Onsager's bound for 27 line charges in an anisotropic harmonic trap

27 classical line charges (or point vortices) move in a plane: 15 of kind A (charge q = 1) and 12 of kind B (charge q = 8). A pair at distance r has the energy −qq′ ln r, and the trap gives each particle q(x² + 9y²)/2. Enclose the lowest energy E₀.

Bounds are rounded outwards (lower ones down, upper ones up). Gaps come from the printed bounds.

Onsager's idea is to smear each charge over a disc of radius a. By Newton's theorem that can only lower the repulsions, and it adds the self-energy q²(1/8 − ½ ln a). The result is a charged fluid, whose energy is convex in its density, so it can't lie below the fluid's equilibrium.

The fluid. A uniform ellipse with charge Q = 111 and semi-axes X, Y has the inner field 2Q(x/X, y/Y)/(X + Y). To cancel the trap it needs X(X + Y) = 222 and Y(X + Y) = 74/3. So (X + Y)² = 740/3, X = 14.1351 and Y = 1.5706. Its energy is Q²[3/8 − ½ ln((X + Y)/2)] = 12321[3/8 − ¼ ln(185/3)] = −8075.63.

Smearing also raises a particle's trap energy by (5/4)qa². The two costs are least at a² = (1/5)q, when the disc has the fluid's density, and then total q²(3/8 − ½ ln a). The table uses the unrounded a.
kind | a | cost each | cost in all
A | 0.4472 | 0.77736 | 11.66
B | 1.2649 | 16.47994 | 197.76
Subtracting 209.42 gives E₀ ≥ −8285.05.

The best of 300 numerical descents gives −8285.05 ≤ E₀ ≤ −8278.05. Smearing adds 39.15 to each of its second moments Σqx², which the table compares with the fluid's.
axis | fluid's edge | farthest particle | fluid's moment | crystal's | smeared crystal's
x | 14.14 | 13.47 | 5544 | 5506 | 5545
y | 1.57 | 1.19 | 68.45 | 29.25 | 68.40

Overlapping discs account for 7.3% of the gap (uncertified, from unrounded values): 5 AA pairs within 0.89, the closest at 0.84 (under 0.1%); 9 AB pairs within 1.71, the closest at 1.54 (0.2%) and 11 BB pairs within 2.53, the closest at 2.10 (7.1%). The rest is the smeared crystal's energy above the fluid's. Relative to Σq² = 783, the gap is 0.89%. Other shapes, each at its best size, do no better:
smearing | lower bound | gap
hollow rings | −8322.9 | 5.7%
Gaussian clouds | −8300.2 | 2.8%
discs of one radius, 1.188 | −8301.9 | 3.0%